Beyond T2 with three-electron density matrices: bromoallene (H₂CCCHBr), (6e, 6o)

The model geometry is Cs, with these bond lengths in Å: C1–C2 1.31; C2–C3 1.31; C3–Br 1.89; C1–H1, C1–H2 1.09; C3–H3 1.09. Angles: C1–C2–C3 180°, Br–C3–C2 123°, H1–C1–C2 121°, H3–C3–C2 123°. Dihedrals: H1–C1–C3–Br −90°, H3–C3–C1–H1 90°. H is the Coulomb Hamiltonian of 6 electrons in the 6 natural orbitals of a ¹A′ CASSCF/def2-SVP solution, with 25 inner orbitals (19 a′, 6 a″) kept full. This finite model is defined by its integrals in double precision, and its lower bounds say nothing about the continuum.

Orbitals (Cs labels; main atomic weights):
1 (a′): σ(C1–C2); C1 2p 39%, C2 2p 27%, C2 2s 22%
2 (a′): π(C1–C2); C1 2p 51%, C2 2p 47%
3 (a″): π(C2–C3); C3 2p 52%, C2 2p 45%
4 (a″): π*(C2–C3); C2 2p 51%, C3 2p 44%
5 (a′): π*(C1–C2); C1 2p 49%, C2 2p 48%
6 (a′): σ*(C1–C2); C2 2s 35%, C1 2p 26%, C1 2s 23%

The determinant Φ with occupations |222000⟩ lies at −2687.2878 hartree. E is H's lowest singlet eigenvalue, in millihartree (mEh) from there, and −E will be called the correlation energy. How much of the gap that the two-electron conditions leave do the four three-electron conditions close, and which of them matter?

Energy bounds are rounded outwards (lower ones down, upper ones up). The gaps and percentages that follow come from the printed numbers.

⟨H⟩ is linear in the one- and two-electron density matrices (the moments), so its minimum under conditions that every state obeys is a lower bound, here certified in interval arithmetic. The minimizing moments are called the optimum. With annihilators a, occupations n = a†a and their total N, ⟨B†B⟩ ≥ 0 for any linear combination B of monomials aa (D), a†a† (Q) or a†a (G). For aaa (T1) or a†aa (T2), the three-electron terms cancel in ⟨B†B + BB†⟩ ≥ 0. The moments are spin-invariant, and obey the sum rules ⟨X(N − 6)⟩ = ⟨XS_z⟩ = 0 for X = 1 or a†a.

Full CI (95 ¹A′ functions) gives a state Ψ with the leading weights |222000⟩ 0.920, |220200⟩ 0.035, |202020⟩ 0.028, |112011⟩ 0.0089, |022002⟩ 0.0027, |211110⟩ 0.0020. Ψ proves E ≤ −83.8922 and is numerically exact, so a lower bound's gap to that is its own slack. With two-electron moments alone:
conditions | E ≥ | gap | gap over −E | seconds
DQG | −89.54 | 5.6478 | 6.7% | 0.1
DQG+T1 | −84.997 | 1.1048 | 1.3% | 0.2
DQG+T1+T2 | −84.0268 | 0.1346 | 0.16% | 0.8

T1 and T2 each ask only that a sum of two squares be positive. With three-electron moments as further unknowns, each square can be held positive alone: ⟨B†B⟩ ≥ 0 for B of type aaa (D3) and a†a†a† (Q3), which add up to T1, and a†aa (E3) and a†a†a (F3), which add up to T2. The sum rules, now also with X = a†a†aa, tie the 20 electron triples to the 15 pairs. The unknowns grow from 204 to 1,579, and the new conditions are matrices of these sizes, by spatial symmetry.
operators | a′ | a″
D3, Q3, spin 1/2 | 36 | 34
D3, Q3, spin 3/2 | 8 | 12
E3, F3, spin 1/2 | 112 | 104
E3, F3, spin 3/2 | 44 | 46

Each line below adds some of them to DQG+T1+T2. An eigenvalue is the least value of a condition's mean square over B with coefficients of norm 1, and the last column has those below −10⁻⁵ of the conditions left out, at the optimum found. That optimum is uncertified. Its three-electron moments do not enter ⟨H⟩ and need not be unique, so one violated inequality can sometimes be mended at no cost, even where the whole condition cannot.
added | E ≥ | gap over −E | share of the DQG+T1+T2 gap closed | seconds | eigenvalues
D3 and Q3 | −84.0259 | 0.16% | 0.7% | 6.5 | E3 −0.0015, F3 −0.0017
E3 | −83.9043 | 0.014% | 91% | 7.5 | Q3 −0.00035, F3 −0.00045
F3 | −83.9059 | 0.016% | 90% | 6.5 | D3 −0.00033, E3 −0.00041
E3 and F3 | −83.8945 | 0.0027% | 98% | 12 | –
all four | −83.8944 | 0.0026% | 98% | 14 | –

With D3 and Q3, the optimum violates F3, for example on orbitals 2 [π(C1–C2)], 3 [π(C2–C3)] and 4 [π*(C2–C3)]. Take B₁ = a†₂↑a†₄↓a₃↓ and B₂ = a†₂↑a†₃↑a₄↑.
rounded mean of | Ψ | optimum
B₁†B₁ = (1−n₂↑)n₃↓(1−n₄↓) = n₃↓ − n₂↑n₃↓ − n₃↓n₄↓ + n₂↑n₃↓n₄↓ | 0.03267 | 0.03284
B₂†B₂ = (1−n₂↑)(1−n₃↑)n₄↑ | 0.00133 | 0.00109
B₁†B₂ = (1−n₂↑)a†₃↑a†₃↓a₄↓a₄↑ | −0.00652 | −0.00635
In the last column the cross term's size exceeds the Cauchy–Schwarz limit √(0.03284×0.00109) = 0.00598. For B = B₁ + 5B₂, ⟨B†B⟩ = 0.03284 + 25×0.00109 − 10×0.00635 = −0.00341, against 0.00072 in Ψ. T2 lets this pass, because the optimum's ⟨BB†⟩ is about 21, which makes up for it. Imposing this 2×2 block alone gives E ≥ −84.0257, closing 0.1% of the gap of that rung.

With E3, the optimum violates F3, for example on orbitals 1 [σ(C1–C2)], 2 [π(C1–C2)], 3 [π(C2–C3)], 4 [π*(C2–C3)] and 5 [π*(C1–C2)]. Take B₁ = a†₄↑a†₄↓a₂↓, B₂ = a†₃↑a†₃↓a₂↓ and B₃ = a†₁↑a†₁↓a₅↓.
rounded mean of | Ψ | optimum
B₁†B₁ = n₂↓(1−n₄↑)(1−n₄↓) = n₂↓ − n₂↓n₄↑ − n₂↓n₄↓ + n₂↓n₄↑n₄↓ | 0.92686 | 0.92683
B₂†B₂ = n₂↓(1−n₃↑)(1−n₃↓) | 0.03565 | 0.03565
B₃†B₃ = (1−n₁↑)(1−n₁↓)n₅↓ | 0.00045 | 0.00047
B₁†B₂ = n₂↓a†₃↑a†₃↓a₄↓a₄↑ | −0.18166 | −0.18170
B₁†B₃ = a†₂↓a₄↓a₄↑a†₁↑a†₁↓a₅↓ = a†₁↑a†₁↓a†₂↓a₅↓a₄↓a₄↑ | 0.00150 | 0.00157
B₂†B₃ = a†₂↓a₃↓a₃↑a†₁↑a†₁↓a₅↓ = a†₁↑a†₁↓a†₂↓a₅↓a₃↓a₃↑ | −0.00029 | −0.00005
For B = B₁ + 5B₂ − 2B₃, the last column gives ⟨B†B⟩ = 0.92683 + 25×0.03565 + 4×0.00047 − 10×0.18170 − 4×0.00157 + 20×0.00005 = −0.00232, against 0.00311 in Ψ. T2 lets this pass, because the optimum's ⟨BB†⟩ is about 4.6, which makes up for it. Imposing this 3×3 block alone gains next to nothing.

With F3, the optimum violates E3, for example on orbitals 2 [π(C1–C2)], 3 [π(C2–C3)], 4 [π*(C2–C3)] and 6 [σ*(C1–C2)]. Take B₁ = a†₂↓a₃↓a₃↑, B₂ = a†₂↓a₄↓a₄↑ and B₃ = a†₂↓a₆↓a₆↑.
rounded mean of | Ψ | optimum
B₁†B₁ = (1−n₂↓)n₃↑n₃↓ = n₃↑n₃↓ − n₂↓n₃↑n₃↓ | 0.03268 | 0.03269
B₂†B₂ = (1−n₂↓)n₄↑n₄↓ | 0.00134 | 0.00133
B₃†B₃ = (1−n₂↓)n₆↑n₆↓ | 0.00060 | 0.00063
B₁†B₂ = (1−n₂↓)a†₃↑a†₃↓a₄↓a₄↑ | −0.00652 | −0.00649
B₁†B₃ = (1−n₂↓)a†₃↑a†₃↓a₆↓a₆↑ | −0.00015 | −0.00013
B₂†B₃ = (1−n₂↓)a†₄↑a†₄↓a₆↓a₆↑ | 0.00015 | 0.00033
For B = B₁ + 5B₂ − 2B₃, the last column gives ⟨B†B⟩ = 0.03269 + 25×0.00133 + 4×0.00063 − 10×0.00649 + 4×0.00013 − 20×0.00033 = −0.00252, against 0.00098 in Ψ. T2 lets this pass, because the optimum's ⟨BB†⟩ is about 25, which makes up for it. Imposing this 3×3 block alone gains next to nothing.

The optima can be compared with Ψ. In this selection, n with no arrow counts both spins, and S is an orbital's spin.
rounded mean of | Ψ | all four | DQG+T1+T2 | DQG
n₁ | 1.982 | 1.982 | 1.982 | 1.980
n₂ | 1.930 | 1.930 | 1.930 | 1.924
n₃ | 1.923 | 1.923 | 1.923 | 1.917
n₄ | 0.078 | 0.078 | 0.078 | 0.083
n₅ | 0.070 | 0.070 | 0.070 | 0.076
n₆ | 0.017 | 0.017 | 0.018 | 0.020
a†₄↑a†₄↓a₃↓a₃↑ | −0.188 | −0.188 | −0.188 | −0.194
a†₅↑a†₅↓a₂↓a₂↑ | −0.167 | −0.167 | −0.167 | −0.168
a†₆↑a†₆↓a₁↓a₁↑ | −0.055 | −0.055 | −0.055 | −0.060
S₁·S₆ | −0.005 | −0.005 | −0.005 | −0.005
S₂·S₅ | −0.005 | −0.005 | −0.005 | −0.004

So −83.8944 ≤ E ≤ −83.8922. The three-electron conditions divide the gap by about 0.1346/0.0022 = 61, for 18 times the run time.